A one-dimensional cluster A₃B with contact forces

The real line holds three bosons A of mass 2 and one particle B of mass 5. H = Σpᵢ²/2mᵢ + Σgᵢⱼδ(xᵢ − xⱼ) over six pairs (ħ = 1), where g(AA) = −3 and g(AB) = −2. Is A₃B stable, and where is the bottom E of its spectrum?

Decimal bounds, including those on the margin of stability, are rounded outwards (lower ones down, upper ones up). Percentages come from the printed bounds.

A pair of reduced mass μ has the cusp exp(−κ|x|), with κ = −μg: κ(AA) = 3 × 1 = 3 and κ(AB) = 2 × 10/7 = 20/7. So A₂ is bound at −½ × 3 × 3 = −9/2 and AB is bound at −½ × 20/7 × 2 = −20/7.

Hall–Post: the internal kinetic energy is the sum of the pairs' relative ones with weights (mᵢ + mⱼ)/11, and each weight divides that pair's energy. That gives E ≥ −3 × (9/2)/(4/11) − 3 × (20/7)/(7/11) = −19833/392 ≥ −50.5944.

Barta: E is at least the least Hψ/ψ of any positive ψ. The product ψ of the six cusps cancels every δ, and decays in each gap at the rate a = Σκ of the pairs spanning it. With vᵢ = −∂ᵢ ln ψ/mᵢ, the two orderings up to reflection have
ordering | a | v | Hψ/ψ = −Σ½mv² | probability
AAAB | 62/7, 82/7, 60/7 | −31/7, −10/7, 11/7, 12/7 | −961/49 − 100/49 − 121/49 − 360/49 = −1542/49 | 31/61
AABA | 62/7, 82/7, 62/7 | −31/7, −10/7, 4/7, 31/7 | −961/49 − 100/49 − 40/49 − 961/49 = −2062/49 | 30/61
The least value, in AABA, proves E ≥ −2062/49 ≥ −42.0817. The probabilities go as 1/Πa, and averaging gives E ≤ −2238/61 ≤ −36.6885.

The v need not be a gradient. Squaring ∂ᵢ + mᵢvᵢ proves E ≥ −max Σ½mv² whenever the separation speeds of two neighbours, before and after their exchange, add up to at least −2g: 6 for AA and 4 for AB. The optimum rounds to this, with v reversed and negated in mirror images.
ordering | v | Σ½mv²
AAAB | −4.7, −1.7, 1.3, 2.04 | 37.074
AABA | −4.32, −1.32, 0.68, 3.94 | 37.0844
In AABA, for instance, AA has 2 × 3 = 6, AB has 2 + 2 = 4 with ABAA and BA has 3.26 + 0.74 = 4 with AAAB. Hence E ≥ −37.0844.

For an upper bound, let the rate in a gap depend freely on the two groups that it separates: a = 8.7 for A–A₂B, 9.5 for B–A₃ and 11.9 for A₂–AB.
ordering | probability | v | Σ½mv² | contacts Σga
AAAB | 0.4780 | −4.35, −1.6, 1.2, 1.9 | 31.95 | −26.1 − 35.7 − 19 = −80.8
AABA | 0.5220 | −4.35, −1.6, 0.64, 4.35 | 41.43 | −26.1 − 23.8 − 17.4 = −67.3
The unrounded entries give E ≤ −36.8566, and sums of 3, 8 and 24 such functions, with identical particles told apart and then symmetrized, give −36.9074, −36.9532 and −36.9624 (1.2 s).

Against E ≤ −36.9624, relative gaps are 37% for Hall–Post, 14% for Barta and 0.32% for the unrounded v, whose bound is −37.0799 (9 ms). Uncertified, the optimum's multipliers (and the trial state) give probability 0.564 (0.542) to AABA and 0.436 (0.458) to AAAB, while ⟨δ⟩ is 4.85 (4.82) for AA and 5.09 (5.09) for AB.

The same bound on the fragments gives thresholds of −18 for B + A₃, at least −13.7209 for A + A₂B and −103/14 for A₂ + AB. So A₃B is stable, by at least 18.9624 and at most 19.0799, against B + A₃.